The hyperfine ground state of a manganese ion with 13 nuclei

A spin 3/2, S₁, has H = Σ A S₁·I (model values, MHz) with 1 × ⁵⁵Mn (I = 5/2, A = 60), 6 × ¹H (I = 1/2, A = 10), 2 × ¹H (I = 1/2, A = 2) and 4 × ¹H (I = 1/2, A = −1). Bound the lowest energy E₀.

Bounds are rounded outwards (lower ones down, upper ones up), term by term in the sums for δ. Errors come from the printed bounds.

E₀ is at least the sum of the minima of H's parts, and for spins a ≤ b a dot product lies between −a(b+1) and ab. Nucleus by nucleus, E₀ ≥ −60×(3/2)×(5/2 + 1) − 6×10×(1/2)×(3/2 + 1) − 2×2×(1/2)×(3/2 + 1) − 4×1×(3/2)×(1/2) = −398.

Call the groups' total spins S₂ to S₅. A star of bonds has no sign problem, so by Perron–Frobenius the ground state has each at its largest size, K = 5/2 for S₂, 6×1/2 = 3 for S₃, 2×1/2 = 1 for S₄ and 4×1/2 = 2 for S₅. Lieb–Mattis gives its total spin, S = |5/2 + 3 + 1 − 2 − 3/2| = 3. The collinear state gives E₀ ≤ −(3/2)×(60×5/2 + 10×3 + 2×1 + 1×2) = −276, and group by group E₀ ≥ −60×(3/2)×(5/2 + 1) − 10×(3/2)×(3 + 1) − 2×1×(3/2 + 1) − 1×(3/2)×2 = −383.

Slice the couplings into nested layers, each with one coupling to a sum of spins S(…):
  50 S₁·S₂ ≥ −50×(3/2)×(5/2 + 1) = −262.5
  8 S₁·S(2,3) ≥ −8×(3/2)×(11/2 + 1) = −78
  2 S₁·S(2,3,4) ≥ −2×(3/2)×(13/2 + 1) = −22.5
  −S₁·S₅ ≥ −1×(3/2)×2 = −3
So E₀ ≥ −366.

The negative couplings give at least −3, and the positive ones can be treated better. Split S₁ into 3 spins 1/2, and minimize each alone. For spin 1/2 and A > 0 the ground state has every group up and the central spin down, mixed with single flip-flops. Its energy is −ΣAK/2 − δ, where the secular equation reads δ = Σ A²K/(2ΣAK + 2δ − A). Here 2ΣAK = 364 and A²K = 60²×5/2 = 9000, 10²×3 = 300, 2²×1 = 4. The right side falls with δ, so upper and lower bounds alternate, starting from half the largest A:
  δ ≤ 30 gives δ ≥ 9000/364 + 300/414 + 4/422 ≥ 24.72 + 0.72 + 0.009 = 25.449
  δ ≥ 25.449 gives δ ≤ 9000/354.898 + 300/404.898 + 4/412.898 ≤ 25.36 + 0.75 + 0.01 = 26.12
  δ ≤ 26.12 gives δ ≥ 9000/356.24 + 300/406.24 + 4/414.24 ≥ 25.263 + 0.738 + 0.009 = 26.01
  δ ≥ 26.01 gives δ ≤ 9000/356.02 + 300/406.02 + 4/414.02 ≤ 25.28 + 0.739 + 0.01 = 26.029
So E₀ ≥ −3 − 3×(364/4 + 26.029) = −354.087.

From above, couple spins of sizes a and b to c (a ⊗ b → c), step by step. In a coupled state Sᵢ acts as gᵢS(X) (projection theorem), with g = 1 at first. Joining X to Y adds the energy G times the product S(X)·S(Y), where G = Σ A gᵢgⱼ over the bonds between them:
  Align S(3,4) to 4: g = 1/4 for spin 1 and 3/4 for spin 3.
  S₁ with S₂, 3/2 ⊗ 5/2 → 1: product (2 − 3.75 − 8.75)/2 = −5.25, G = 60, energy −315; g scales by (3.75 − 5.25)/2 = −3/4 and 7/4.
  S(1,2) with S(3,4), 1 ⊗ 4 → 5: product (30 − 2 − 20)/2 = 4, G = 10×(−3/4)×(3/4) + 2×(−3/4)×(1/4) = −6, energy −24; g scales by (2 + 4)/30 = 1/5 and 4/5.
  S(1,2,3,4) with S₅, 5 ⊗ 2 → 3: product (12 − 30 − 6)/2 = −12, G = −1×(−3/20) = 0.15, energy −1.8.
So E₀ ≤ −315 − 24 − 1.8 = −340.8, with S = 3.

Diagonalizing 205 states certifies −350.08 ≤ E₀ ≤ −350.07 MHz. Measured from the upper end, and relative to the 74.07 that it gains below the collinear state, the errors are 65% for nuclei, 44% for groups, 22% for layers, 5.4% for δ and 13% for the coupled state. At total Sᶻ = 3, ⟨Sᶻ⟩ ≈ −0.918 for S₁, 1.818 for S₂, 2.661 for S₃, 0.933 for S₄ and −1.494 for S₅.